Charge transfer with three strictly correlated electrons on 9 sites of a simple cubic lattice

A finite lattice model has three electrons, at most two per site. The sites are A (1,0,0), B (0,1,0), C (1,1,0), D (2,1,0), E (1,0,1), F (0,1,1), G (1,1,1), H (2,1,1), J (1,2,1). The Coulomb pair energy 36/r is rounded to w = 36, 25, 21, 18, 16 at squared distances r² = 1, 2, 3, 4, 5. A pair on one site has w = 110. For 0 ≤ x ≤ 0.7 the mean occupations are ρ = A x, B 0.3, C 0.8 − x, D 0.3, E x, F 0.2, G 0.7 − x, H 0.7 − x, J x. A plan is a mixture of configurations (lists of occupied sites) with these means, and V(x) is the least mean repulsion of any plan.

The pair energies are
    A   B   C   D   E   F   G   H   J
A 110  25  36  25  36  21  25  21  16
B     110  36  18  21  36  25  16  21
C         110  36  25  25  36  25  25
D             110  21  16  25  36  21
E                 110  25  36  25  18
F                     110  36  18  25
G                         110  36  36
H                             110  25
J                                 110

Lower bounds. For a potential u on the sites, let c be the least of repulsion minus summed u over the 156 configurations. Averaging over a plan gives V(x) ≥ c + Σ u_i ρ_i(x), a line of slope u_A + u_E + u_J − u_C − u_G − u_H. Each u below is optimal at the stated x, and a configuration that attains c is in brackets.
1. At x = 0, u = (14, 9, 38, 14, 7, 0, 29, 14, 7) has c = 97 − 81 = 16 (ACG) and Σuρ = 67.4 − 53x, so V ≥ 83.4 − 53x.
2. At x = 0.7, u = (12, 2, 10, 2, 10, 2, 15, 0, 2) has c = 75 − 29 = 46 (ABG) and Σuρ = 20.1 − x, so V ≥ 66.1 − x.
3. Lines 1 and 2 cross at x ≈ 0.33, where u = (9, 2, 17, 2, 7, 0, 22, 9, 2) has c = 75 − 33 = 42 (ABG) and Σuρ = 36.5 − 30x, so V ≥ 78.5 − 30x.
4. Lines 1 and 3 cross at x ≈ 0.21, where u = (14, 7, 29, 7, 7, 0, 29, 14, 7) has c = 75 − 50 = 25 (ABG) and Σuρ = 57.5 − 44x, so V ≥ 82.5 − 44x.
5. Lines 2 and 3 cross at x ≈ 0.43, where u = (9, 2, 10, 2, 7, 0, 15, 2, 2) has c = 75 − 26 = 49 (ABG) and Σuρ = 21.1 − 9x, so V ≥ 70.1 − 9x.
6. Lines 3 and 4 cross at x ≈ 0.29, where u = (14, 7, 27, 7, 7, 0, 27, 14, 7) has c = 75 − 48 = 27 (ABG) and Σuρ = 54.5 − 40x, so V ≥ 81.5 − 40x.

Upper bounds. At both ends, and wherever the highest line changes, a plan attains it:
x = 0: 0.4 CGH + 0.2 BDG + 0.2 CFH + 0.1 BCH + 0.1 CDG costs 0.4·97 + 0.2·68 + 0.2·68 + 0.1·77 + 0.1·97 = 83.4.
Lines 1 and 4, x = 0.9/9 = 0.1: 0.3 BDG + 0.3 CGH + 0.2 CFH + 0.1 ACH + 0.1 CEJ costs 0.3·68 + 0.3·97 + 0.2·68 + 0.1·82 + 0.1·68 = 78.1.
Lines 4 and 6, x = 1/4 = 0.25: 0.3 BDG + 0.25 CEJ + 0.2 CFH + 0.15 AGH + 0.1 ACH costs 0.3·68 + 0.25·68 + 0.2·68 + 0.15·82 + 0.1·82 = 71.5.
Lines 6 and 3, x = 3/10 = 0.3: 0.3 CEJ + 0.2 BDG + 0.2 CFH + 0.1 ABH + 0.1 ADG + 0.1 AGH costs 0.3·68 + 0.2·68 + 0.2·68 + 0.1·62 + 0.1·75 + 0.1·82 = 69.5.
Lines 3 and 5, x = 8.4/21 = 0.4: 0.4 CEJ + 0.2 AFH + 0.2 BDG + 0.1 ABH + 0.1 ADG costs 0.4·68 + 0.2·60 + 0.2·68 + 0.1·62 + 0.1·75 = 66.5.
Lines 5 and 2, x = 4/8 = 0.5: 0.3 CEJ + 0.2 ABG + 0.2 AFH + 0.1 ADJ + 0.1 BDE + 0.1 DEJ costs 0.3·68 + 0.2·75 + 0.2·60 + 0.1·62 + 0.1·60 + 0.1·60 = 65.6.
x = 0.7: 0.4 AEJ + 0.2 ADF + 0.1 ABJ + 0.1 BDE + 0.1 BEJ + 0.1 CEJ costs 0.4·70 + 0.2·62 + 0.1·62 + 0.1·60 + 0.1·60 + 0.1·68 = 65.4.
Mixing neighbouring plans attains it in between, so V is exact throughout. Its greatest sag below its end-to-end chord is 6.61, and relative to that the largest gap was 42% with 2 lines, 15% with 3, 8.8% with 4 and 2.2% with 5.

At a kink two potentials are optimal, so their difference stops a combination of counts n from fluctuating:
x | slope | in every optimal plan
0.1 | −53 → −44 | 9n(C) + 7n(D) + 2n(B) = 9, and also n(BC) = 1
0.25 | −44 → −40 | n(CG) = 1
0.3 | −40 → −30 | n(EF) − n(C) = 0
0.4 | −30 → −9 | n(CGH) = 1
0.5 | −9 → −1 | 3n(AE) + 2n(F) − 2n(H) = 3, and also n(AE) = 1
For any bias b between −30 and −9, V(x) − bx is least at x = 0.4.